A moment bootstrap for the spinless t–V model on a two-dimensional net with four-rings and three sites per cell at n = 1/3

Spinless fermions move on an infinite two-dimensional lattice with sites A, B and C in each cell. Each cell's bonds, with the far end's cell offset in brackets, are of four types:
  α: A–B, B–C(1,1)
  β: A–C
  γ: A–A(1,0), C–C(1,0)
  δ: A–C(0,1)
Coordination numbers are 5 for A and C, and 2 for B.

  H = Σ_bonds [−t T_ij + V n_i n_j],

with T_ij = c†_i c_j + h.c. and n_i = c†_i c_i. Here t = 1 and V = 1.5. There are n = 1/3 fermions per site, or 1 per cell, and e is the ground-state energy per site. Which families of operators raise the lower bound on e most?

Bounds on e are rounded outwards (lower ones down, upper ones up). Gaps and percentages come from the rounded bounds.

For any operators O_a, the matrix ⟨O_a† O_b⟩ is positive semidefinite. The expectation values (moments) of a ground state averaged over the symmetries of H obey this. So the least energy of all symmetric moments that do, and that have the given density, is a lower bound, which a sum of squares certifies. Sites are named by position, so B10 is site B of cell (1,0). The equations of motion
  [c(A10), H] = −[c(A00) + c(B10) + c(C10) + c(C11) + c(A20)] + 1.5 [n(A00) + n(B10) + n(C10) + n(C11) + n(A20)] c(A10),
  [c(B00), H] = −[c(A00) + c(C11)] + 1.5 [n(A00) + n(C11)] c(B00)
suggest which O to try.

Positive density matrices on single bonds, kept throughout, give e ≥ −1.4832. At that optimum the amplitudes g = ⟨c†_i c_j⟩ around site A have Σg² = 0.2042² + 4 × 0.4541² ≈ 0.867, above Pauli's limit ⟨n⟩(1 − ⟨n⟩) = 0.454 × 0.546 ≈ 0.248. Operators are taken from windows: those of radius 0 to 3, counted in bonds, around the site A00 hold 1, 6, 17 and 34 sites. Taking as O every c_i and c†_i in the largest window gives −0.7457. With windows of radius 0, 1, 2 and 3 this bound is −1.4832, −0.9107, −0.7775 and −0.7457.

Upper bounds come from trial states. Uncorrelated sites, filled at random, have energy 1/3. A Hartree–Fock state with about equal densities on equivalent sites gives e ≤ −0.5254. Separate strips holding 11/12 of the bonds, in matrix-product states of bond dimension 50, give e ≤ −0.5204. A gap is the distance from a lower bound to −0.5254, relative to the energy 1/3 + 0.5254 ≈ 0.8587 gained over the uncorrelated sites.

Each round now tries every remaining family and keeps the best. One-site operators fill the window of radius 2, and the others that of radius 1, which has 5 bonds. Here a pair i, j is a bond; a triple i, j, k is any three connected sites; l is two bonds from i; ñ_i = n_i − ½. Adjoints are included. The 5-site ρ is the density matrix of the sites A00 B00 C00 A10 C11. A ground state also has ⟨[H, O]⟩ = 0, which is tried for number-conserving O of low degree whose equation needs no new moments. Trials above a size limit were skipped. Each entry is the rise of the rounded lower bound, in percent of the distance 0.2203 from −0.7457 to the upper bound, and 0 stands for anything under 0.05.
family | new moments at first | round 1 | round 2 | round 3
{n_i, c†_i c_j} | 116 | 0 | 9.4 | 0
c_i c_j | 10 | 0 | 0 | 0
ñ_i c_j | 241 | 36.5 | kept | kept
c†_i c_j c_k | 930 | 0 | 14.2 | not tried
ñ_i ñ_j c_k | 1019 | 9.6 | 18.7 | not tried
c†_i c_l | 53 | 0 | 0 | 0
ñ_i c_l | 494 | 0 | 27.4 | kept
5-site ρ | 120 | 18.6 | 15.7 | 0.7
⟨[H, O]⟩ = 0 | 0 | no equations | 0.5 | 0
Once ñ_i c_j is in, the gain from ñ_i c_l grows from 0% to 27.4%. Once ñ_i c_j is in, the gain from c†_i c_j c_k grows from 0% to 14.2%. Most of what 5-site ρ offered in round 2 is also supplied by ñ_i c_l. Most of what {n_i, c†_i c_j} offered in round 2 is also supplied by ñ_i c_l.

In the ladder each row adds to those above it. The last columns are some uncertified means at one optimum. Sums and limits use their unrounded values.
added | moments | largest matrix | seconds for this solve alone | lower bound | gap | T_ij on α | T_ij on β | T_ij on γ | n_i n_j on γ | T_ij on δ | Σg² | Pauli's limit
bonds only | 10 | 2 | <0.1 | −1.4832 | 112% | 0.408 | 0.908 | 0.908 | 0.000 | 0.908 | 0.867 | 0.248
c_i | 119 | 34 | <0.1 | −0.7457 | 26% | 0.432 | 0.428 | 0.331 | 0.000 | 0.284 | 0.167 | 0.234
ñ_i c_j | 360 | 44 | 0.1 | −0.6654 | 16% | 0.459 | 0.349 | 0.276 | 0.010 | 0.239 | 0.136 | 0.215
ñ_i c_l | 844 | 64 | 0.3 | −0.6050 | 9.3% | 0.461 | 0.328 | 0.263 | 0.026 | 0.239 | 0.129 | 0.210
5-site ρ | 919 | 64 | 0.5 | −0.6034 | 9.1% | 0.460 | 0.329 | 0.267 | 0.026 | 0.238 | 0.130 | 0.210

From the bound −0.6034 after round 3, leaving out c_i costs 0.1780; ñ_i c_j costs 0.0684; ñ_i c_l costs 0.0275; 5-site ρ costs 0.0016.

The gap 0.0780 of the best bound splits among the terms of H by the difference of their uncertified means:
term | coefficient per site | mean in the bound | in the best trial state | part of the gap
T_ij on α bonds | −2/3 | 0.45988 | 0.57001 | −0.073
n_i n_j on α bonds | 1 | 0.01680 | 0.04225 | 0.025
T_ij on β bonds | −1/3 | 0.32890 | 0.19430 | 0.045
n_i n_j on β bonds | 0.5 | 0.02090 | 0.04003 | 0.010
T_ij on γ bonds | −2/3 | 0.26662 | 0.16501 | 0.068
n_i n_j on γ bonds | 1 | 0.02634 | 0.04266 | 0.016
T_ij on δ bonds | −1/3 | 0.23791 | 0.27309 | −0.012
n_i n_j on δ bonds | 0.5 | 0.03260 | 0.03082 | −0.001

Result: −0.6034 ≤ e ≤ −0.5254, a gap of 9.1%.